Local-energy lower bounds in the S sector of a bulk D⁻ centre with masses 4 : 1

Particles 1 and 2 are electrons from different bands, with masses 4 and 1, and 3 is a fixed donor. They move in a continuous medium with parabolic bands and 1/r potentials. With ħ = e²/ε = 1,
H = p₁²/8 + p₂²/2 − 1/r₁ − 1/r₂ + 1/r₁₂,
where r₁ and r₂ are measured from particle 3.
The S sector has L = 0 and even parity. Its continuum starts at E∞ = −2, the 1s energy of the neutral donor (1, 3). Bound the bottom E₁ of its spectrum from below without knowing any higher level, with gaps relative to |E∞|.

Bounds are rounded outwards (lower ones down, upper ones up). Gaps come from the printed numbers, as does the final percentage, which is rounded up.

Barta's inequality. Take φ = exp(−S), which needn't be normalizable. Writing ψ = φf gives ⟨H⟩ = ∫ |φ|² Σᵢ|∇ᵢf|²/(2mᵢ) + ⟨Hφ/φ⟩, so E₁ is at least the infimum of the local energy Hφ/φ = V + Σᵢ(ΔᵢS − |∇ᵢS|²)/(2mᵢ). The poles of the potential V cancel if S's slope in each distance is exactly that pair's reduced mass times its attraction, here 4 × 1, 1 × 1 and −0.8 × 1. That gives S₀ = 4r₁ + r₂ − 0.8r₁₂ and, with θᵢ the angle at particle i,
Hφ/φ = −2.9 + 0.8 cos θ₁ + 0.8 cos θ₂.
This is least on a straight line, since a stationary triangle would need all three cosines' coefficients to share a strict sign. With particle 1, 2 or 3 in the middle it is −2.9, −2.9 or −1.3, so E₁ ≥ −2.9. Dropping the repulsion gives −2.5, which is better. From above, 111 Hylleraas terms reach only −1.9999669, so the bound is E₁ ≤ E∞ ≤ −2.0000000.

Cubic corrections. Take S = S₀ + P/(ℓ² + r₁² + r₂²) with ℓ = 0.8, where the cubic P leaves those slopes unchanged wherever two particles meet. Hφ/φ is concave in P, so the best P solves a convex problem. Its terms were dropped one at a time, always the one least missed on a sample of triangles. The table admits them in the reverse order, and gives the best bound so far:
term added | E₁ ≥ | gap/|E∞|
r₁₂² | −2.9 | 0.45
r₂(r₁² − r₁₂²) | −2.9 | 0.45
r₁³ | −2.755 | 0.38
r₂³ | −2.368 | 0.18
r₁(r₂² − r₁₂²) | −2.291 | 0.15
[r₁r₂(r₁ + r₂ − r₁₂) + r₁₂(r₁² + r₂²)/2] | −2.275 | 0.14
r₁₂³ | −2.11 | 0.055
r₁₂(r₁² − r₂²) | −2.0672 | 0.034
r₁² | −2.061 | 0.031
r₂² | −2.0515 | 0.026
With all the terms, ℓ = 0.3 gives −2.102, ℓ = 2 gives −2.077 and ℓ = 6 gives −2.239.

Certificates. Clearing denominators turns Hφ/φ − E into a polynomial of degree 11, and its Bernstein coefficients are checked to be nonnegative on boxes of size and shape that cover all triangles, however large. With P's coefficients rounded, which can cost a little,
P = 0.26r₁₂² − 0.76r₁³ − 0.38r₂³ − 0.38r₂(r₁² − r₁₂²) proves E₁ ≥ −2.376;
P = 0.23r₁₂² − 0.57r₁³ − 0.37r₂³ − 0.097r₁(r₂² − r₁₂²) − 0.28r₂(r₁² − r₁₂²) proves E₁ ≥ −2.296;
P = 0.1683r₁₂² − 1.173r₁³ − 0.8377r₂³ − 0.4846r₁₂³ − 0.713r₁(r₂² − r₁₂²) − 0.8066r₂(r₁² − r₁₂²) − 0.2129r₁₂(r₁² − r₂²) + 0.8481[r₁r₂(r₁ + r₂ − r₁₂) + r₁₂(r₁² + r₂²)/2] proves E₁ ≥ −2.0675. On a few triangles, the local energy of S₀ compares as follows with that for the last P, whose three parts use the unrounded slopes:
r₁, r₂, r₁₂ | Hφ/φ for S₀ | S's three slopes | V | terms linear in S | quadratic term | Hφ/φ
0.3, 0.6, 0.3 | −2.900 | 3.77, 0.528, −0.356 | −1.666667 | 2.775031 | −2.145560 | −1.037196
0.3, 0.6, 0.6 | −2.000 | 3.76, 0.696, −0.239 | −3.333 | 3.533 | −1.842 | −1.642
0.3, 0.6, 0.9 | −1.300 | 3.86, 0.997, −0.362 | −3.889 | 4.092 | −1.732 | −1.529
0.3, 1.5, 1.8 | −1.300 | 3.99, 0.516, −0.0981 | −3.4444 | 3.4377 | −1.9813 | −1.9880
0.6, 0.3, 0.3 | −2.900 | 3.13, 0.987, −0.476 | −1.667 | 2.487 | −1.952 | −1.132
0.6, 0.9, 1.2 | −1.650 | 3.45, 0.786, −0.130 | −1.944 | 1.684 | −1.643 | −1.903
1.5, 0.6, 1.2 | −2.410 | 2.66, 1.27, −0.191 | −1.5000 | 2.2363 | −1.6728 | −0.9365
1.8, 2.4, 3 | −1.780 | 3.10, 0.720, 0.0226 | −0.639 | 0.454 | −1.481 | −1.666

What holds the cubic bound down at ℓ = 0.8. The dual optimum (uncertified) is a distribution over the triangles where Hφ/φ is least. Each row merges nearby triangles and shows the heaviest:
weight | r₁, r₂, r₁₂
44% | 0.50, 1.47, 1.75
18% | ≈ 0, 1.36, 1.36 (flat)
15% | infinitely large, as 0.05 : 0.97 : 1.00
14% | infinitely large, as 1.00 : 1.00 : ≈ 0 (flat)
3% | infinitely large, as 1.00 : 0.60 : 0.40 (flat)
2% | 0.522, ≈ 0, 0.522 (flat)
4% | all others

Higher degrees. Take S = S₀ + P/(ℓ² + r₁² + r₂²)ⁿ, with P of degree 2n + 1 and ℓ from a coarse scan:
n | coefficients | ℓ | E₁ ≥ | gap/|E∞| | seconds
1 | 10 | 0.8 | −2.0515 | 0.026 | 1
2 | 40 | 1 | −2.0000201 | 1.0e-5 | 10
At n = 2 the search stopped at its tolerance, 1e-5 of the energy.
So −2.0000201 ≤ E₁ ≤ −2.0000000. That doesn't decide whether electron 2 binds, but any binding is under 0.0011% of |E∞|.